Proving the ground-state spin of a triangular prism as a site energy varies

The six sites have one orbital each, and the nine bonds are 1–2–3, 4–5–6, 1–3, 1–4, 2–5, 3–6 and 4–6. The Hamiltonian is H = −t Σ hᵢⱼ + U Σ nᵢ↑nᵢ↓, where hᵢⱼ = Σσ (c†ᵢσ cⱼσ + h.c.) hops along a bond. Here t = 1 and U = 6, so energies are in units of t.

Let H(λ) be this Hamiltonian with the energy of sites 1, 2 and 3 raised by λ. E(S) is the finite model's lowest energy with six electrons and total spin S. Which spin is lowest at each point of 1.5 ≤ λ ≤ 4?

Lower bounds are rounded down, intervals where the spin is proved are rounded inwards, and those that contain a crossing outwards. Percentages come from the printed intervals.

Values on a grid prove nothing in between, but each E is a minimum of functions linear in λ, and so is concave. It therefore lies above the chord through any two lower bounds, between their points, and below the straight line ⟨H(λ)⟩ of any one trial state, whose slope is that state's occupation of the shifted sites. The lower bounds below come from verified Cholesky factorizations (the numbers of multiplets are 175 for S = 0 and 189 for S = 1; 0.1 s in all), and the lines from the lowest state at each point, rounded upwards.

λ | E(0) ≥ | line above E(0) | E(1) ≥ | line above E(1) | other spins ≥
1.5 | 1.5840 | −2.8076 + 2.9279λ | 1.7419 | −2.5508 + 2.8619λ | 2.7740
2.5 | 4.4798 | −2.6676 + 2.859λ | 4.5279 | −2.2085 + 2.6946λ | 5.6405
2.8 | 5.3334 | −2.5947 + 2.8316λ | 5.3262 | −2.0255 + 2.6257λ | 6.4787
4 | 8.6409 | −2.0017 + 2.6607λ | 8.2951 | −1.0218 + 2.3293λ | 9.6795

The lines above E(1) from λ = 2.8 and 4 meet at λ ≈ 3.3863, at a height of 6.8659. The nearest rival chord, under E(0), is at 6.9494 there and clears both ends too, so S = 1 on that whole interval. Between λ = 2.5 and 2.8, the chord under E(1) minus the line −2.6676 + 2.859λ above E(0) goes from 0.0480 to −0.0114, which gives S = 0 from 2.5 up to 2.742. Between λ = 2.8 and 2.5, the chord under E(0) minus the line −2.0255 + 2.6257λ above E(1) goes from 0.00694 to −0.05895, which gives S = 1 from 2.8 down to 2.769. The points were chosen one at a time, each near the middle of a long stretch that was still open. Using every interval's chords and the lines from its two ends, they decide this much:

point added | proved | share of the range left open
1.5 and 4 | S = 0 on (1.5, 2.01); S = 1 on (3.3, 4) | 52%
2.5 | S = 0 on (1.5, 2.63); S = 1 on (3.11, 4) | 19%
2.8 | S = 0 on (1.5, 2.755); S = 1 on (2.769, 4) | 0.56%

The singlet and the triplet cross somewhere in 2.755 ≤ λ ≤ 2.769. At λ = 2.8 their lines' slopes are 2.8316 and 2.6257, so raising λ favours the triplet.